Relaxation rate of a birth–death process with pairwise autocatalysis

A count n = 0, 1, 2, … rises by one at rate b(n) = 6 + 4n + n(n − 1) (inflow + division + pairwise autocatalysis) and falls by one at rate d(n) = 0.02n(n − 1)(n − 2) + 2n(n + 2) (three-body loss + recombination with an excess partner). Bound the generator's gap Δ, with no cut-off on n.

Bounds are rounded outwards (lower ones down, upper ones up), and the constant B in Hardy's inequality is rounded up. Percentages come from the printed bounds.

For any observable f, the differences f(n+1) − f(n) decay under a tridiagonal matrix whose row n is −d(n), a(n) = b(n) + d(n+1), −b(n+1). Constants drop out, so its lowest level is Δ. A positive trial vector with successive ratios v(n) gives Chen's Barta-type bound Δ ≥ inf κ(n), κ = a(n) − d(n)/v(n−1) − b(n+1)v(n).
With v = 1, κ = 0.06n² + 1.94n + 2, and runs 2, 4, 6.12, 8.36, 10.72, 13.2, …. Its least value is at n = 0, so Δ ≥ 2.

From π(n+1)/π(n) = b(n)/d(n+1), the equilibrium π runs 0.306, 0.306, 0.191, 0.102, 0.050, 0.024, 0.011, 0.0052, 0.0024, …, with median 1. Hardy's inequality gives Δ ≥ 1/(4B), where B is the largest product of a tail's probability and the resistance Σ1/(πb) between it and the median. From the unrounded π, the largest on each side are 1/b(0) = 1/6 for n = 0 and 0.197 × 0.653 for n ≥ 3. So Δ ≥ 1/(4 × 0.167) ≥ 1.49.

To force κ ≥ x, take p(n) = b(n+1)v(n) from the pivots p(n) = a(n) − x − b(n)d(n)/p(n−1):
n | b | d | a | p at x = 5.5, rounded down | at 5.6, up
0 | 6 | 0 | 12 | 6.5 | 6.4
1 | 10 | 6 | 26 | 11.2 | 11.1
2 | 16 | 16 | 46.12 | 17.7 | 17.5
3 | 24 | 30.12 | 72.48 | 26.1 | 25.6
4 | 34 | 48.48 | 105.2 | 36.5 | 35.3
5 | 46 | 71.2 | 144.4 | 49.1 | 46.1
6 | 60 | 98.4 | 190.2 | 64.4 | 56.6
7 | 76 | 130.2 | 242.72 | 83.5 | 62.3
8 | 94 | 166.72 | 302.08 | 108 | 45
9 | 114 | 208.08 | 368.4 | 143 | −164
10 | 136 | 254.4 | 441.8 | – | –
As p(9) ≥ b(10), continue with v = 1. Then κ(10 + j) − 5.5 ≥ 0.06j² + 3.14j + 21.9 ≥ 0, so Δ ≥ 5.5. The pivot −164 shows that a finite block has a level at or below 5.6, so Δ ≤ 5.6.

The same two tests, with x optimized:
pivots kept | tail v | Δ ≥ | Δ ≤ | width over the best upper bound | seconds
2 | 1 | 3.18 | 8.56 | 97% | 0.05
5 | 1 | 5.17 | 6.01 | 15% | 0.05
7 | 1 | 5.471 | 5.67 | 3.6% | 0.05
10 | 1 | 5.5388 | 5.560 | 0.38% | 0.04
12 | 1 | 5.5436 | 5.5479 | 0.078% | 0.05
15 | 1 | 5.54456 | 5.54493 | 0.0067% | 0.05
17 | 1 | 5.54463 | 5.54470 | 0.0013% | 0.05

So 5.54463 ≤ Δ ≤ 5.54470, a width of 0.0013% of the upper bound. Hardy reaches 27% of that bound, and v = 1 reaches 36%. The test function n has ⟨b⟩/Var n ≈ 14.76/2.267, about 1.17 times that bound (uncertified).